A ±J spin glass on the square lattice, repeating every 20 sites

The infinite square lattice consists of the integer points (x, y), with metric R² = x² + y². Spins σ = ±1 have H = −Σ J σσ′, with bonds on the pairs at R² = 1. The couplings have periods (5,0) and (0,4). Counting x from 0 along each row, the rows y = 0 to 3 of a cell are abcde, fghij, klmno, pqrst. Two letters name a bond, which may cross into the next cell. Unless listed, J = 1.

Sample 1: J = −1 on ab, ae, fg, gl, hm, lq, pq, qr.
Sample 2: J = −1 on ae, af, ch, de, fj, gh, hm, in, jo, pt.
Sample 3: J = −1 on bq, cr, ds, ej, fg, lq, no, qr.
Sample 4: J = −1 on ab, bg, bq, di, lm, no, pt, qr, st.

Bound each sample's ground-state energy per cell, E₀, over all configurations of the infinite lattice.

Per cell, E = −S + 2W, where S is the sum of the strengths |J|, and W is that sum over the broken (positive) terms. A loop with a negative product of J is frustrated: it must break a bond. If such loops are weighted so that those through each term add to at most its strength, their total weight is at most W. Those tried here repeat no letter, and loops must close in the infinite lattice.

Sample 1 has S = 40. Its shortest candidates have 4 terms (aejf, aetp, bcrq, hinm), and the best weights give W ≥ 3. Breaking ae, bc, hi in every cell would pay for these, but gives bghcrq no break. Allowing up to 6, 8 terms (18, 88 candidates) gives 11/3, 4.
The certificate puts weight 1 on aejf, bcrq, cdinmlgh, hijotsrm. So E₀ ≥ −40 + 2·4 = −32.
Setting σ = −1 only on b, c, g, h, q breaks ae, cd, cr, hi, so W = 4 and E₀ = −32. The shortest loops proved 75% of W. A ground state can break terms with spare strength only at zero density, and here these are ab, ap, bg, de, ds, et, fg, fk, kl, ko, kp, lq, no, ns, pq, pt.

Sample 2 has S = 40. Its shortest candidates have 4 terms (abgf, aejf, cdih, deji, dets, kotp), and the best weights give W ≥ 4.
The certificate puts weight 1 on abgf, cdih, dets, kotp. So E₀ ≥ −40 + 2·4 = −32.
Setting σ = +1 only on e, h, i, j breaks af, di, et, pt, so W = 4 and E₀ = −32. Strength is spare on ae, ap, bc, bq, cr, ej, fj, fk, gh, gl, hm, ij, in, jo, kl, lm, lq, mn, mr, no, ns, pq, qr, rs.

Sample 3 has S = 40. Its shortest candidates have 4 terms (abgf, abqp, aejf, bcrq, deji, dets, fglk, ijon, klqp, nots), and the best weights give W ≥ 5.
The certificate puts weight 1 on aejf, bcrq, dets, ijon, klqp. So E₀ ≥ −40 + 2·5 = −30.
Setting σ = +1 only on f, j, k, o, p, q, t, and reversing all spins with each step of (0,4), breaks af, bq, ij, kl, st, so W = 5 and E₀ = −30. Strength is spare on ab, ap, bg, cd, ch, di, fg, fk, gh, gl, hi, hm, ko, lm, mn, mr, ns, ot, pt, rs.

Sample 4 has S = 40. Its shortest candidates have 4 terms (aetp, bchg, cdih, deji, dets, ghml, ijon, kotp), and the best weights give W ≥ 5.
The certificate puts weight 1 on cdih, dets, ghml, ijon, kotp. So E₀ ≥ −40 + 2·5 = −30.
Setting σ = +1 only on b, c, d, m, n, r, s breaks ch, de, hm, in, pt, so W = 5 and E₀ = −30. Strength is spare on ab, ae, af, ap, bc, bg, bq, cr, ej, fg, fj, fk, kl, lq, mn, mr, ns, pq, qr, rs.

All this took 0.3 s, with the cell's loops already listed.